Deep tunnelling of CD₃ in methylketene

The CD₃ group of methylketene (SMILES CC=C=O) turns about its C–C bond. In cm⁻¹, on 2π-periodic functions,

H = −3.66 d²/dφ² + V, V = 408(1 − cos 3φ)/2 − 3(1 − cos 6φ)/2.

V was fitted to MP2/def2-TZVPP energies along a relaxed scan, and F = 3.66 comes from the reduced moment of inertia; the rounded numbers define H.

The ground state, of energy E₀, has period 2π/3. The lowest level whose state gains a phase exp(2πi/3) over that angle lies higher by δ. Bound δ without subtracting two energies. All claims are about this model, not about experiment.

Bounds on E₀, δ and the integrals M and R are rounded outwards (lower ones down, upper ones up), but the tabulated q± and ψ± to the nearest. Ratios, percentages and bounds on δ come from the printed numbers.

Put θ = 3φ, let ψ be the ground state, and write M = ∫ψ² dθ and R = ∫ψ⁻² dθ over one period. Write the other state as fψ, with f(θ + 2π) = exp(2πi/3)f(θ). Then δ = min 32.94∫ψ²|f′|²/∫ψ²|f|². Over any period f changes by √3|f|, so by Cauchy–Schwarz 3|f|² ≤ R∫ψ²|f′|², and δ ≥ 98.82/(MR). Since 4·3 < 408, V rises all the way from θ = 0 to π, and ψ falls. Now try f = 1 + (exp(2πi/3) − 1)t, with t(θ) = R⁻¹∫₀^θ ψ⁻². It has |f|² = 1 − 3t(1 − t), and ψ²t ≤ θ/R up to π, so ∫ψ²|f|² ≥ M − 3π²/R and δ ≤ 98.82/(MR − 3π²).

A rough E₀ is enough. With c = cos θ, exp(1.6c) has local energy 116.6736 − 151.296c + 87.3264c² ≥ 51.1, which is Barta's lower bound. The state cos^6(θ/2) has ⟨c⟩ = 6/7 and energy 32.94·6²/44 + 408/14 − 3·13/(7·8) ≈ 26.95 + 29.14 − 0.70. So 51.1 ≤ E₀ ≤ 55.4.

Start at the barrier top with ψ = 1, ψ′ = 0, and follow ψ″ = qψ, q = (V − E₀)/32.94, into the well. By Sturm's comparison a larger q makes ψ larger. On 8 steps of 22.5°, use q₊ = (max V − 51.1)/32.94 or q₋ = (min V − 55.4)/32.94, with values of ψ± at each step's end:

θ | V | q₋ | q₊ | ψ₋ | ψ₊
180° to 157.5° | 408.0 to 392.0 | 10.22 | 10.83 | 1.90 | 1.96
157.5° to 135° | 392.0 to 346.7 | 8.845 | 10.35 | 5.86 | 6.54
135° to 112.5° | 346.7 to 279.5 | 6.803 | 8.975 | 17.3 | 21.8
112.5° to 90° | 279.5 to 201.0 | 4.420 | 6.934 | 43.5 | 65.3
90° to 67.5° | 201.0 to 123.4 | 2.064 | 4.551 | 90.2 | 166
67.5° to 45° | 123.4 to 58.3 | 0.08653 | 2.194 | 149 | 349
45° to 22.5° | 58.3 to 15.1 | −1.224 | 0.2171 | 193 | 587
22.5° to 0° | 15.1 to 0.0 | −1.682 | −1.093 | held | 777

The first entries are cosh(3.197π/8) and cosh(3.292π/8). ψ₋ is held constant from the step on which it would turn down, since the true ψ keeps rising. Integrating exactly, M ≤ 2∫ψ₊² ≤ 617000 and R ≤ 2∫ψ₋⁻² ≤ 0.631, which already proves δ ≥ 0.000253 cm⁻¹. The table refines the steps, and its starred rows use 55.135 ≤ E₀ ≤ 55.137, from 9 plane waves and a Schur complement.

steps | M | R | δ | upper/lower | time
8 | [69000, 617000] | [0.608, 0.631] | [0.000253, 0.00236] | 9.3 | 1 ms
20 | [135000, 353000] | [0.6102, 0.6192] | [0.000452, 0.00121] | 2.7 | 2 ms
100 | [188000, 258000] | [0.6115, 0.6163] | [0.000621, 0.000860] | 1.38 | 7 ms
500 | [200000, 242000] | [0.6118, 0.6159] | [0.000663, 0.000808] | 1.22 | 40 ms
2500 | [203000, 239000] | [0.6119, 0.6159] | [0.000671, 0.000796] | 1.19 | 200 ms
2500* | [205500, 206900] | [0.615536, 0.615576] | [0.0007758, 0.0007815] | 1.0073 | 200 ms
20000* | [206090, 206280] | [0.6155530, 0.6155595] | [0.00077824, 0.00077916] | 1.0012 | 1.4 s

At 2500 steps the rough E₀ accounts for 96% of ln(upper/lower). In the end E₀ is known to 0.002 cm⁻¹ and δ to 9.2×10⁻⁷, or 0.12% of itself; subtraction would need both levels to 9 digits (uncertified, it gives 0.00077863). Half a tunnelling period of the CD₃ group in methylketene is about 2.1×10⁻⁸ s. Mathieu's deep-well formula 197.64·√(2/π)·s^(3/4)·exp(−4√s), with s = 408/32.94 ≈ 12.3862 and the term −3(1 − cos 6φ)/2 ignored, gives 0.000801, or 1.03 times the lower bound.

Gaps and ratios use the printed bounds unless stated. Intermediate decimals and uncertified values are each rounded from full precision. The final bounds are the row with 20000 steps, and the worked staircase is the first row.